18 strictly correlated electrons in an exponential dot with an exponential core

In the continuous plane, 18 electrons have a density ρ that is the sum of a part ∝ exp(−2r), holding 8, and a part ∝ exp(−r), holding 10. Pairs at distance d repel with w = 1/d. V is the least mean repulsion of any plan, a joint distribution of the 18 positions with density ρ.

Bounds on V and on integrals are rounded outwards (lower ones down, upper ones up), and percentages come from the printed numbers unless stated otherwise. The tangent's constant term is rounded down.

For a closed-form bound, project each position stereographically to a unit vector X in three dimensions, with r = 0.86 on the equator. Then 1/d = cc′/|X − X′| for c² = 1.72/(0.7396 + r²). By its tangent in |X − X′|² near 1.45², 1/|X − X′| is at least 0.7064 + 0.328 X·X′. The pair sums are squares of Σc and ΣcX less self-terms, and a mean square is at least the squared mean. With ∫ρc ≥ 16.03, ∫ρc² ≤ 16.72 and |∫ρcX| ≥ 0.50, this gives V ≥ ½[0.7064(16.03² − 16.72) + 0.328(0.50² − 16.72)] ≥ 82.1.

Upper bounds. The mean number N(r) within r is 1, 2, … at r = 0.252, 0.383, 0.498, 0.609, 0.720, 0.833, 0.951, 1.08, 1.21, 1.36, 1.53, 1.72, 1.95, 2.22, 2.58, 3.08, 3.92. Cut ρ into 1800 thin annuli of equal weight, deal them into 100 equally likely configurations, optimize each one's angles and rotate it at random. Placing electrons at N(r) = t, 1 + t, 2 + t, … for 0 < t < 1 gives V ≤ 93.501, the zigzag t, 2 − t, 2 + t, 4 − t, 4 + t, … gives 93.294, and annealing the deal gives 93.212 (7 s).

Lower bounds. Suppose w ≥ g = u(r) + u(r′) + Σ_{l≤L} K_l(r, r′) cos lθ at all radii and mutual angles θ, where each kernel K_l is positive semidefinite. Summed over all pairs and self-pairs, its term is a sum of squared multipole moments, which average at least those of ρ (zero for l > 0). So V ≥ 17∫ρu + ½∬ρρK₀ − ½Σ∫ρK_l(r, r). A semidefinite program finds g in 20 radial splines, and interval arithmetic checks it everywhere, lowering it slightly where needed. Gaps to the best plan are relative to its repulsion:
L | unknowns | V ≥ | gap | time | g at r = r′ = 1.2
0 | 210 | 68.224 | 27% | 4 s | 0.417
1 | 420 | 84.973 | 8.8% | 9 s | 0.587 + 0.251 cos θ
2 | 630 | 90.370 | 3.0% | 7 s | 0.684 + 0.383 cos θ + 0.116 cos 2θ
3 | 840 | 92.296 | 0.98% | 7 s | 0.746 + 0.474 cos θ + 0.186 cos 2θ + 0.057 cos 3θ
4 | 1050 | 92.924 | 0.31% | 12 s | 0.785 + 0.535 cos θ + 0.234 cos 2θ + 0.093 cos 3θ + 0.026 cos 4θ
6 | 1470 | 93.116 | 0.10% | 14 s | 0.815 + 0.585 cos θ + 0.274 cos 2θ + 0.125 cos 3θ + 0.050 cos 4θ + 0.016 cos 5θ + 0.003 cos 6θ
8 | 1890 | 93.120 | 0.099% | 20 s | 0.815 + 0.585 cos θ + 0.274 cos 2θ + 0.125 cos 3θ + 0.050 cos 4θ + 0.016 cos 5θ + 0.003 cos 6θ
Terms of g under 0.0005 in size are left out.

So 93.120 ≤ V ≤ 93.212. What follows is uncertified. In the best plan, multipole fluctuations account for 5% of the unrounded gap (l = 1), 4% (l = 2), 6% (l = 3), 3% (l = 4), 4% (l = 5) and 3% (l = 6). The rest is any other l, w − g on the plan's pairs, and discretization.

The bound's derivative approximates the Kantorovich potential v = δV/δρ; a trap −v would balance the repulsion. The last three columns are averages over the best plan, for an electron at r and for the count within r:
r | N(r) | ρ | v − v(5.8) | r² × outward force | distance to nearest neighbour | count's variance
0.1 | 0.19 | 5.6 | 15.7 | 0.03 | 0.49 | 0.2
0.19 | 0.61 | 4.8 | 15.3 | 0.16 | 0.48 | 0.2
0.44 | 2.49 | 3.1 | 13.7 | 1.41 | 0.51 | 0.4
0.65 | 4.37 | 2.2 | 12.1 | 3.16 | 0.58 | 0.6
0.86 | 6.23 | 1.6 | 10.6 | 5.15 | 0.64 | 0.3
1.1 | 8.17 | 1.1 | 9.07 | 7.34 | 0.75 | 0.5
1.4 | 10.23 | 0.70 | 7.43 | 9.69 | 0.89 | 0.8
1.7 | 11.89 | 0.46 | 6.10 | 11.52 | 1.1 | 0.4
2.1 | 13.58 | 0.27 | 4.70 | 13.34 | 1.3 | 0.9
2.8 | 15.49 | 0.12 | 3.00 | 15.33 | 1.7 | 0.4
4.5 | 17.38 | 0.018 | 0.839 | 16.73 | 3.1 | 0.2
5.8 | 17.79 | 0.0049 | 0 | 17.13 | 4.2 | 0.2

How closely the rounded series for g follow w at r = r′ = 1.2:
θ | w | L = 1 | L = 2 | L = 4 | L = 8
15° | 3.192 | 0.829 | 1.154 | 1.583 | 1.735
30° | 1.610 | 0.804 | 1.074 | 1.352 | 1.417
45° | 1.089 | 0.764 | 0.955 | 1.072 | 1.079
60° | 0.833 | 0.713 | 0.818 | 0.830 | 0.832
75° | 0.684 | 0.652 | 0.683 | 0.668 | 0.681
90° | 0.589 | 0.587 | 0.568 | 0.577 | 0.588
105° | 0.525 | 0.522 | 0.484 | 0.523 | 0.524
120° | 0.481 | 0.462 | 0.435 | 0.481 | 0.481
150° | 0.431 | 0.370 | 0.410 | 0.426 | 0.431
180° | 0.417 | 0.336 | 0.417 | 0.417 | 0.416

Each program's dual is a relaxed pair distribution. In any plan 18 + 2⟨Σ_{i<j} cos lθ⟩ is a mean square, but these distributions need to keep it nonnegative only for l ≤ L:
l | L = 1 | L = 2 | L = 4 | L = 8 | plan
1 | 0.5 | 0.1 | 0.4 | 0.4 | 0.5
2 | −276 | 2.2 | 0.8 | 1.1 | 0.6
3 | 67 | −249 | 3 | 2.4 | 5
4 | 288 | 91 | 4 | 6 | 2.9
5 | −57 | 30 | −140 | 7 | 11
6 | −218 | 230 | 110 | 16 | 14